C–H stretches of ethyl cyanate with 2 quanta

In ethyl cyanate (SMILES CCOC#N), with the dihedral C–C–O–C near 180°, take 2 C–H bonds that share their C atom, namely those of the CH₂ group, and no other motion. With Δrᵢ a bond's extension and Morse parameters a = 1.95 Å⁻¹, let xᵢ = aᵢΔrᵢ ∈ ℝ, pᵢ = −i∂/∂xᵢ and yᵢ = 1 − exp(−xᵢ). Masses, angles and B3LYP/def2-SVP force constants, rounded, give in cm⁻¹

H = 68.9(p₁² + p₂²) − 3.41p₁p₂ + 34700(y₁² + y₂²) + 490y₁y₂.

With eigenvalues E₀ ≤ E₁ ≤ … counted by multiplicity, enclose the cluster E₃ to E₅, in which the bonds share 2 quanta. All claims are about this model, not about experiment.

Bounds, including derived ones and the highest Ritz value, are rounded outwards (lower ones down, upper ones up), and the fraction paid for each cross term is rounded up. Percentages come from the printed numbers.

Uncoupled, the Morse levels are 3092.462(v + ½) − 68.9(v + ½)². In products of those states the cluster's diagonal energies are 8830.8 for |20⟩, |02⟩; 8969.5 for |11⟩. Moving one quantum gives elements such as ⟨20|H|11⟩ = −34.8; for harmonic bonds 1 and 2 with a single quantum it would be −1.705·22.44 + 245/22.44 = −27.3, where 22.44 is √(34700/68.9). The eigenvalues of this block are the usual local-mode estimate, and are not bounds.

To count levels, pay for each cross term out of its two squares (2|ab| ≤ a² + b²). That leaves 0.975 of the pᵢ² terms and 0.992 of the yᵢ² terms, so H is at least a sum of Morse oscillators with levels 3041.323(v + ½) − 67.1775(v + ½)². It gives E₃ ≥ 8687.3, which is 126 too low. But it has just 6 states with at most 2 quanta, and the lowest of the others, |03⟩, proves E₆ ≥ 11325.5.

That is 2340 above the highest Ritz value in those 6 products, 8985.44, so Temple's inequality, with that Ritz vector's variance, gives E₅ ≥ 8981.90. For the other levels it would divide by spacings inside the cluster. Lehmann's method needs only the outer gap: if (H − λ)(H − 11325.5) is negative on a j-dimensional space, then E_(6−j) > λ. The table gives the distance between Lehmann's and Ritz's bounds before rounding, for three levels and for the widest in the cluster, which is also given relative to the cluster's spread of 171.

quanta in the basis | functions | E₀ | E₃ | E₅ | widest | widest/spread | time
≤ 2 | 6 | 0.025 | 2.7 | 3.5 | 3.5 | 2.0% | 20 ms
≤ 4 | 15 | 0.00019 | 0.48 | 0.34 | 0.48 | 0.28% | 30 ms
≤ 6 | 28 | 3.2×10⁻⁶ | 0.0080 | 0.0053 | 0.0080 | 0.0047% | 30 ms
≤ 8 | 45 | 1.6×10⁻⁷ | 0.00020 | 0.00015 | 0.00020 | 0.00012% | 30 ms

The best enclosures are 3057.87378 ≤ E₀ ≤ 3057.87379 and the following. The last column is the Ritz state's weight on products with all quanta in one bond, uncertified.

level | enclosure | block's eigenvalue | which is | weight
E₃ | [8812.92417, 8812.92438] | 8814.04 | too high | 0.91
E₄ | [8830.76601, 8830.76622] | 8831.88 | too high | 1.00
E₅ | [8983.98916, 8983.98932] | 8985.10 | too high | 0.09

The same calculation encloses the lower clusters. The lowest 2 levels of a cluster span [51.072, 51.073] with 1 quantum and [17.841, 17.843] with 2. So for these C–H bonds the span provably shrinks from 1 to 2 quanta.

Gaps and ratios use the printed bounds unless stated. Intermediate decimals and uncertified values are each rounded from full precision.